Two unequal rooms joined by two doors

The hard box 0 < x < 3, 0 < y < 3 has a thin hard wall at x = 2, open for 0 < y < 1 and 2 < y < 3. Bound the lowest levels of the continuum −∇².

Bounds, including those on the lowest level's shift, are rounded outwards (lower ones down, upper ones up). Gaps, percentages and the shift come from the printed numbers.

Without the wall, the first levels are 2π²/9 = 2.193 and 5π²/9 = 5.483. With the doors shut, the first is 13π²/36 = 3.564. At energy E, the mode sin qy with q = mπ/3 has κ = √(q² − E), and with unit value at the wall and zero at both ends, its slope drops there by D = κ(coth 2κ + coth κ).

Weinstein's method lowers the levels by relaxing ψ = 0 on the wall to the single condition ∫gψ dy = 0. Take g = 12 on (1, 1.25), 7 on (1.25, 1.75) and 12 on (1.75, 2), so that G = ∫g sin qy dy = [12 cos(q) − 5 cos(5q/4) + 5 cos(7q/4) − 12 cos(2q)]/q. At E = 3.35:

m | κ | D | G | G²/D ≤
1 | 1.50113i | −10.60 | 8.988 | −7.621
3 | 2.5534 | 5.138 | −5.3886 | 5.652
5 | 4.9057 | 9.812 | 0.447 | 0.021
7 | 7.098 | 14.20 | 2.955 | 0.615
9 | 9.245 | 18.49 | −3.297 | 0.588
11 | 11.373 | 22.75 | 1.266 | 0.071
13 | 13.49 | 26.98 | 1.072 | 0.043
15 | 15.60 | 31.20 | −1.978 | 0.126
17 | 17.71 | 35.42 | 1.217 | 0.042
19 | 19.81 | 39.62 | 0.118 | 0.001

The modes that the table skips have G = 0. The later terms add at most 0.076, for a total of at most −0.386. A negative total means that the constraint removes the one level below E, so λ₁ ≥ 3.35. From above, let ψ solve −∇²ψ = Eψ in each room. Across the doors it is piecewise linear, with 0 at the ends and 1 at 0.5 and 1 at 2.5. Its transform is F = [4 sin(q/2) − 2 sin(q) − 2 sin(2q) + 4 sin(5q/2)]/q². At E = 3.45:

m | κ | D | F | F²D ≤
1 | 1.53407i | −20.79 | 0.4887 | −4.965
3 | 2.5337 | 5.0997 | 0.8106 | 3.351
5 | 4.895 | 9.791 | 0.2723 | 0.726
7 | 7.091 | 14.18 | −0.139 | 0.274
9 | 9.240 | 18.48 | −0.090 | 0.150
11 | 11.37 | 22.74 | −0.004 | 0.001
13 | 13.486 | 26.97 | 0.003 | 0.001
15 | 15.60 | 31.20 | 0.0324 | 0.033
17 | 17.705 | 35.41 | 0.0236 | 0.020
19 | 19.81 | 39.62 | −0.019 | 0.015

The modes that the table skips have F = 0. The later terms add at most 0.042, for a total of at most −0.352. This has the sign of ∫|∇ψ|² − Eψ², so λ₁ ≤ 3.45. With several functions of each kind the sums become matrices, whose negative eigenvalues count the levels. The first row below starts afresh, with a constant g on each piece of wall and a single hat function in each door, and later rows subdivide these, most finely near the wall's tips.

functions g, ψ | λ₁ | λ₂ | λ₃ | λ₄ | λ₁'s gap/shift | time
1, 2 | 3.345 to 3.442 | 5.48 to 6.42 | 7.98 to 8.92 | 8.7 to 10.6 | 52% | 0.2 s
4, 4 | 3.359 to 3.405 | 6.17 to 6.32 | 8.18 to 8.58 | 9.79 to 10.19 | 25% | 0.2 s
8, 10 | 3.372 to 3.384 | 6.226 to 6.260 | 8.305 to 8.401 | 9.92 to 10.02 | 6.5% | 0.2 s
18, 24 | 3.37734 to 3.37818 | 6.240 to 6.244 | 8.345 to 8.354 | 9.961 to 9.970 | 0.45% | 0.2 s

The shift of λ₁ from the shut room is 0.1858 to 0.1867, and the table divides by the first. That is 14% of what removing the wall would give, with 67% of it open.